Conditions for an energy difference from 2-RDM bounds: 6 electrons in 6 orbitals of CrH(CO)₃⁺

CrH(CO)₃⁺, tetrahedral at the metal. Bond lengths in Å: C3–O4 1.15. We keep 6 electrons in 6 atom-centred combinations of RHF/6-31G orbitals, and freeze the other 60. They are 1 = sp(C3), 2 = p(C3), 3 = p(O4), 4 = p′(C3), 5 = p′(O4), 6 = d(Cr).

H = Σ h_pq E_pq + ½ Σ (pq|rs)(E_pq E_rs − δ_qr E_ps), where E_pq = a_p†a_q + b_p†b_q, and a and b annihilate up and down electrons. Our bounds are for this finite model, defined by these rounded integrals, with h_pq = h_qp, (pq|rs) = (qp|rs) = (rs|pq) and all others zero. Repulsion integrals under 2 were replaced by their mean field. All energies are in millihartree.
h11 = −3059, h22 = −2892, h33 = −3295, h44 = −2903, h55 = −3294, h66 = −1466, h12 = −4, h13 = 2, h14 = −2, h15 = 4, h16 = −218, h23 = −163, h26 = 24, h36 = −7, h45 = −158, h46 = 18, h56 = −6
(11|11) = 669, (11|22) = 573, (11|33) = 309, (11|44) = 575, (11|55) = 309, (11|66) = 350, (22|22) = 636, (22|33) = 376, (22|44) = 572, (22|55) = 368, (22|66) = 285, (33|33) = 844, (33|44) = 369, (33|55) = 759, (33|66) = 174, (44|44) = 641, (44|55) = 377, (44|66) = 279, (55|55) = 845, (55|66) = 174, (66|66) = 768
(12|12) = 88, (14|14) = 89, (16|16) = 9, (23|23) = 5, (24|24) = 33, (35|35) = 43, (45|45) = 5
(11|16) = 31, (11|23) = −9, (11|45) = −10, (22|16) = 19, (22|26) = 2, (22|45) = −2, (22|46) = 2, (33|16) = 9, (33|23) = −11, (33|45) = −11, (44|14) = 3, (44|16) = 20, (44|45) = −2, (44|46) = 2, (55|16) = 9, (55|23) = −10, (55|45) = −13, (66|16) = −25, (66|23) = −11, (66|26) = 5, (66|45) = −8, (66|46) = 4
(12|13) = −6, (12|16) = −2, (12|24) = 2, (12|26) = 3, (14|15) = −6, (14|16) = −2, (14|46) = 4, (23|45) = 3, (24|35) = 4

Let Δ be the energy of the lowest doublet with 5 electrons less that of the lowest singlet with 6, which is an ionization energy within these orbitals. The difference of two lower bounds only estimates Δ. A rigorous window takes each lower bound against the other state's upper bound, so its width is the sum of the two gaps. Which conditions narrow it? The variational 2-RDM (two-electron reduced density matrix) lower bound, or bootstrap, is a semidefinite program. Its unknowns are the one- and two-body moments (expectation values), and it minimizes ⟨H⟩ under conditions that the true state meets. The moments that it finds, the minimizer, need not be those of any state. They can be taken real, and averaged over spin rotations. For an open shell, averaging over rotations makes the program smaller but the bound weaker. We start with the sum rules ⟨N⟩ = 6, ⟨E_pq N⟩ = 6⟨E_pq⟩ and ⟨S²⟩ = 0 for the singlet, or ⟨N⟩ = 5, ⟨E_pq N⟩ = 5⟨E_pq⟩ and ⟨S²⟩ = ¾ for the doublet, and with ⟨O†O⟩ ≥ 0 for every O that removes two electrons (the P condition), adds two (Q) or moves one (G). At each step we try further conditions, going on to larger ones, up to a limit, if none gains much. We shortlist them by their results, and from that list keep for both states the cheapest that narrows the window at least two thirds as much as the best. Where a cost differs between the states we give the larger.

For orbital 1, say, α1 = a1†a1, β1 = b1†b1, α1′ = 1 − α1, n1 = E11, m1 = 2 − n1, q1 = n1 − 1, S1 is its spin, and z1, s1 and d1 project on zero, single and double occupation. Numbers are computed in floating point unless they are called proved. Proved bounds are rounded outwards. Unproved energies and gains can be off by 1 in their last digit, as we round them so that they add up. Working uses the printed numbers, an expectation value given without working uses the unrounded moments, and a 0 may be a small number rounded.

The upper bounds come from trial states. Their main configurations are given as the number of electrons in each orbital, with their weights rounded down.
With 6 electrons, the lowest singlet eigenvector is at −12485.512, with 202110 25.5%, 211020 24.7%, 211110 20.4%, 202020 10.4%, 202200 3.4%, 220020 3.2%.
With 5 electrons, the lowest doublet eigenvector is at −11620.792, with 201110 37.7%, 201020 36.5%, 210020 11.5%, 210110 3.8%, 101111 2.7%, 101021 2.3%.
They put Δ at 864.720.

Step 1. P, Q and G leave gaps of 5.342 and 35.052. So the difference of the two lower bounds has an error of −29.710, and the window on Δ has width 40.394.

We look at the singlet. We show a few of the moments, rounded, in units of 10⁻⁴. We mostly pick ones that differ a lot from the trial state's, or that a test below depends on.
moment | meaning | trial state | minimizer
s3 | p(O4) singly occupied | 5151 | 5283
S1·S2 | spin correlation of sp(C3) and p(C3) | 26 | 76
S1·S5 | spin correlation of sp(C3) and p′(O4) | −28 | −76
S2·S6 | spin correlation of p(C3) and d(Cr) | −28 | −79
E21² | a pair from sp(C3) to p(C3) | −683 | −827
E41² | a pair from sp(C3) to p′(C3) | −675 | −823
E21E31 | electrons from sp(C3) to p(C3) and from sp(C3) to p(O4) | 502 | 630
Against the trial state, the minimizer changes the terms of H that move no electrons by −6.74. Among the others, it saves most on moving a pair from sp(C3) to p′(C3) (−1.31), then a pair from sp(C3) to p(C3) (−1.26).

To find the numbered tests, we scan thousands of simple inequalities at the minimizer, and pick a few that it breaks, favouring short ones with a large estimated gain.

Erdahl's T1 condition is ⟨O†O + OO†⟩ ≥ 0 for any sum O of products of three annihilators. The three-body terms cancel.
(1) This tests the amplitude for moving an electron from p(C3) to p(O4) with the T1 operators u = a2a3b3, v = a1b1a2 and w = a1b1a3, writing (u,v) for ⟨u†v + vu†⟩.
(u,u) = ⟨α2α3β3 + α2′α3′β3′⟩ = ⟨½ − ½ s3 + ½ q2q3⟩ = 5000 − ½(5283) + ½(−4694) = 11.5
(v,v) = ⟨α1β1α2 + α1′β1′α2′⟩ = ⟨½ − ½ m1 + ½ q2 + z1 − ½ m1q2⟩ = 5000 − ½(1151) + ½(−3767) + 103 − ½(−234) = 2761
(w,w) = ⟨α1β1α3 + α1′β1′α3′⟩ = ⟨½ − ½ m1 + ½ q3 + z1 − ½ m1q3⟩ = 5000 − ½(1151) + ½(3837) + 103 − ½(379) = 6256.5
(u,v) = ⟨a3†b3†b1a1⟩ = ⟨½ E31²⟩ = ½(−224) = −112
(u,w) = ⟨−a2†b3†b1a1⟩ = ⟨−½ E21E31⟩ = −½(630) = −315
(v,w) = ⟨a3†a2 − a3†a2α1′ − a3†a2β1′⟩ = ⟨½ E32 − ½ E32m1⟩ = ½(8462) − ½(789) = 3836.5
For O = 7u − v + w, (O,O) = 49(11.5) + 2761 + 6256.5 − 14(−112) + 14(−315) − 2(3836.5) = −934, which is impossible. The trial state gives 803.

We look at the doublet. The unit is now 10⁻³.
moment | meaning | trial state | minimizer
q5 | excess electrons in p′(O4) | 498 | 165
m1n2 | holes in sp(C3) times electrons in p(C3) | 58 | 159
S2·S3 | spin correlation of p(C3) and p(O4) | 0 | −214
E23 | an electron from p(O4) to p(C3) | 357 | 584
E23q4 | an electron from p(O4) to p(C3), times excess electrons in p′(C3) | −214 | −468
Against the trial state, the minimizer changes the terms of H that move no electrons by −22.22. Among the others, it saves most on moving an electron from p(O4) to p(C3) (−88.34).

(2) An odd number of electrons in sp(C3), p(C3), p(O4) and d(Cr) leaves a net spin. With Y = m1 − n2 − q3 − n6 and T = S1 − S2 − S3 + S6, Y + 2Tz is odd, so its square is at least 1, and averaging over rotations gives 3Y² + 4T² ≥ 3.
⟨Y²⟩ = ⟨1 + m1 + n2 + n6 + 2 z1 + 2 d2 − s3 + 2 d6 − 2 m1n2 − 2 m1q3 − 2 m1n6 + 2 n2q3 + 2 n2n6 + 2 q3n6⟩ = 1000 + 176 + 389 + 62 + 2(39) + 2(25) − 683 + 2(1) − 2(159) − 2(22) − 2(65) + 2(−103) + 2(22) + 2(9) = 438
⟨T²⟩ = ⟨¾ s1 + ¾ s2 + ¾ s3 + ¾ s6 − 2 S1·S2 − 2 S1·S3 + 2 S1·S6 + 2 S2·S3 − 2 S2·S6 − 2 S3·S6⟩ = ¾(99) + ¾(339) + ¾(683) + ¾(61) − 2(18) − 2(−3) + 2(−44) + 2(−214) − 2(−1) − 2(1) = 340.5
⟨3Y² + 4T² − 3⟩ = 3(438) + 4(340.5) − 3000 = −324, which is impossible. The trial state gives 67. Mixing in 324/391 ≈ 83% of the trial state would repair it, so alone it can close at most that much of the gap.

T2 is like T1, but for products of a creator followed by two annihilators.
(3) This tests the amplitude for moving an electron from p(O4) to p(C3) with the T2 operators u = E41a2, v = E41a3 and w = E14a2.
(u,u) = ⟨½ m1 + ½ n2 − ½ m1n2 + ½ m1q4 − ½ n2q4 − 2 S1·S4⟩ = 307
(v,v) = ⟨½ + ½ q3 − ½ q4 − ½ m1q3 + ½ m1q4 − ½ q3q4 − 2 S1·S4⟩ = 850
(w,w) = ⟨1 − ½ m1 − ½ n2 − q4 + ½ m1n2 + ½ m1q4 + ½ n2q4 − 2 S1·S4⟩ = 1201
(u,v) = ⟨½ E23 − ½ E23m1 − ½ E23q4⟩ = 506
(u,w) = ⟨E41²⟩ = −205
(v,w) = 0
For O = 5u − 3v + w, (O,O) = 25(307) + 9(850) + 1201 − 30(506) + 10(−205) − 6(0) = −704, which is impossible. The trial state gives 1649. So alone it can close at most 704/2353 ≈ 30% of the gap.

Braces limit O to some orbitals. Three sets in braces give the orbitals for each of O's three factors. We can ask that a few orbitals have a positive reduced density matrix, with only the electron numbers and spins that the other orbitals can complete. Its higher moments are new unknowns, shared with any other condition on those orbitals.
A condition's cost is its number of Lagrange multipliers: one for an equation or inequality, and r(r + 1)/2 for each spin block with r rows, which makes 2034 for P, Q and G. Its gain is the rise in the bound when we add it and solve again.
To search for good orbitals for a type of condition, we estimate the gains of many choices for one state, solve with up to three of the most promising, and list the best for that state. Other candidates may just take the orbitals of a numbered test. In all we solve with 16 conditions, and list 9.
condition | cost | singlet's gain | doublet's gain | error | width
(3) alone | 1 | 0.000 | 0.294 | −29.416 | 40.100
(2) alone | 1 | 0.000 | 1.297 | −28.413 | 39.097
density matrix of {2,3} | 15 | 0.000 | 2.285 | −27.425 | 38.109
T1 on {1,2}{1,3}{1,3} | 22 | 0.150 | 0.680 | −29.180 | 39.564
T1 on {1,2,3} | 37 | 0.161 | 1.993 | −27.878 | 38.240
T2 on {2,3} | 39 | 0.000 | 0.877 | −28.833 | 39.517
T2 on {1,4}†{1,4}{2,3} | 172 | 0.000 | 0.410 | −29.300 | 39.984
T1 on {2,3,4,5} | 220 | 0.452 | 5.126 | −25.036 | 34.816
T2 on {4,5}†{2,4}{2,3,5} | 308 | 0.205 | 5.325 | −24.590 | 34.864
We keep T1 on {2,3,4,5}, and the gaps become 4.890 and 29.926.

Step 2. The doublet has the larger gap.
moment | meaning | trial state | minimizer
q3 | excess electrons in p(O4) | −166 | 159
q5 | excess electrons in p′(O4) | 498 | 175
m1n2 | holes in sp(C3) times electrons in p(C3) | 58 | 151
S2·S3 | spin correlation of p(C3) and p(O4) | 0 | −201
E23 | an electron from p(O4) to p(C3) | 357 | 583

The negative eigenvalues of the whole T1 matrix, over spin orbitals, add up to −239 in those units, with most weight on products of the orbitals 145 (16%), 123 (16%), 124 (15%) and 125 (9%). Those of T2 add up to −821, led by 2†23 (7%), 4†45 (7%), 2†25 (4%) and 2†24 (4%).

(4) This tests the amplitude for moving an electron from sp(C3) to d(Cr) with the T1 operators u = b1a2a3, v = a2a3b6 and w = a1b2a3.
(u,u) = ⟨β1α2α3 + β1′α2′α3′⟩ = ⟨¼ m1 + ¼ n2 − ¼ m1n2 − ¼ m1q3 + ¼ n2q3 − ⅓ S1·S2 − ⅓ S1·S3 + ⅓ S2·S3⟩ = −4, which is already impossible
(v,v) = ⟨α2α3β6 + α2′α3′β6′⟩ = ⟨½ − ¼ n2 − ½ q3 − ¼ n6 + ¼ n2q3 + ¼ n2n6 + ¼ q3n6 + ⅓ S2·S3 − ⅓ S2·S6 − ⅓ S3·S6⟩ = 227
(w,w) = ⟨α1β2α3 + α1′β2′α3′⟩ = ⟨¼ m1 + ¼ n2 − ¼ m1n2 − ¼ m1q3 + ¼ n2q3 − ⅓ S1·S2 + ⅓ S1·S3 − ⅓ S2·S3⟩ = 132
(u,v) = ⟨−b6†b1 + b6†b1α2 + b6†b1α3⟩ = ⟨−⅙ E61 + ⅓ E61n2 + ⅓ E61q3 + ⅙ E21E62 + ⅙ E31E63⟩ = −43
(u,w) = ⟨−a1†b2†b1a2⟩ = ⟨⅔ S1·S2⟩ = 10
(v,w) = ⟨−a2†b6†b2a1⟩ = ⟨−⅙ E61n2 − ⅓ E21E62⟩ = 0
For O = 10u + 2v − w, (O,O) = 100(−4) + 4(227) + 132 + 40(−43) − 20(10) − 4(0) = −1280, which is impossible. The trial state gives 319.

(5) An odd number of electrons in sp(C3), p′(C3), p′(O4) and d(Cr) leaves a net spin. With Y = m1 − q4 − q5 − n6 − 1 and T = S1 − S4 − S5 + S6, Y + 2Tz is odd, so 3Y² + 4T² ≥ 3.
⟨Y²⟩ = ⟨3 − m1 + 2 q4 + 2 q5 + 3 n6 + 2 z1 − s4 − s5 + 2 d6 − 2 m1q4 − 2 m1q5 − 2 m1n6 + 2 q4q5 + 2 q4n6 + 2 q5n6⟩ = 3000 − 175 + 2(−601) + 2(175) + 3(62) + 2(39) − 340 − 653 + 2(1) − 2(−21) − 2(28) − 2(65) + 2(−270) + 2(−39) + 2(10) = 504
⟨T²⟩ = ⟨¾ s1 + ¾ s4 + ¾ s5 + ¾ s6 − 2 S1·S4 − 2 S1·S5 + 2 S1·S6 + 2 S4·S5 − 2 S4·S6 − 2 S5·S6⟩ = ¾(97) + ¾(340) + ¾(653) + ¾(61) − 2(17) − 2(3) + 2(−44) + 2(−216) − 2(−1) − 2(1) ≈ 303
⟨3Y² + 4T² − 3⟩ = 3(504) + 4(303) − 3000 = −276, which is impossible. The trial state gives 26.9.

Doublet or quartet limits O to that spin.
We solve with 11 conditions, and list 7.
condition | cost | singlet's gain | doublet's gain | error | width
(5) alone | 1 | 0.000 | 2.028 | −23.008 | 32.788
(4) with any coefficients | 6 | 0.000 | 2.280 | −22.756 | 32.536
T2 on {2,3} | 39 | 0.000 | 1.336 | −23.700 | 33.480
density matrix of {2,3,5} | 105 | 0.674 | 8.303 | −17.407 | 25.839
T1 on {1,2,3,6} | 220 | 0.100 | 3.668 | −21.468 | 31.048
quartet T2 on {2,3,4,5} | 300 | 0.831 | 6.663 | −19.204 | 27.322
density matrices of {1,2,3}, {1,4,5} and {2,3,5} | 315 | 1.225 | 15.071 | −11.190 | 18.520
We keep the density matrices of {1,2,3}, {1,4,5} and {2,3,5}, and the gaps become 3.665 and 14.855.

Step 3. The doublet has the larger gap.
moment | meaning | trial state | minimizer
q3 | excess electrons in p(O4) | −166 | 149
q5 | excess electrons in p′(O4) | 498 | 174
S2·S3 | spin correlation of p(C3) and p(O4) | 0 | −161
E23 | an electron from p(O4) to p(C3) | 357 | 562
E41² | a pair from sp(C3) to p′(C3) | −95 | −171

We solve with 23 conditions, and list 10. From a long list like this one we also drop some at random, but never the best of all for that state.
condition | cost | singlet's gain | doublet's gain | error | width
T1 on {1,2,3} | 37 | 0.000 | 0.000 | −11.190 | 18.520
T2 on {1,2} | 39 | 0.000 | 0.000 | −11.190 | 18.520
T2 on {4,5}†{2,3}{4,5} | 172 | 0.239 | 0.245 | −11.184 | 18.036
T1 on {1,2,3,6} | 220 | 0.030 | 0.292 | −10.928 | 18.198
quartet T2 on {2,3,4,5} | 300 | 0.534 | 0.678 | −11.046 | 17.308
density matrices of {1,2,4}, {1,2,6} and {3,4,5} | 315 | 1.195 | 3.713 | −8.672 | 13.612
quartet T2 on {2,3,4,5,6}†{2,4,5}{3,4,5} | 465 | 0.553 | 0.758 | −10.985 | 17.209
density matrix of {2,3,4,5} | 860 | 2.382 | 13.237 | −0.335 | 2.901
T1 on {1,2,3,4,5} | 875 | 0.482 | 0.991 | −10.681 | 17.047
quartet T2 on {1,2,3,4,5} | 1275 | 0.855 | 0.989 | −11.056 | 16.676
We keep the density matrix of {2,3,4,5}, and the gaps become 1.283 and 1.618.

T2′ extends T2 by letting each of its two squares add its own single annihilators, on any of the same orbitals, to O.
For comparison, P, Q and G would leave 2.780 and 16.458 with all of T1 at a cost of 2695, or 0.694 and 5.140 with all of T2′ at a cost of 30201.

For the member of the multiplet with Sz = S, which S₊ annihilates, instead of the average over rotations, P, Q and G alone would cost 5772 and leave an energy gap of 18.546 for the doublet.

For the conditions that we kept, the Lagrange multipliers write H as a constant plus terms with nonnegative expectation values (a sum-of-squares certificate, too long to print). Rounding them and the trial states, checking in exact arithmetic and rounding the result outwards proves −12486.796 ≤ E(singlet) ≤ −12485.511 and −11622.411 ≤ E(doublet) ≤ −11620.792.
So 863.100 ≤ Δ ≤ 866.004.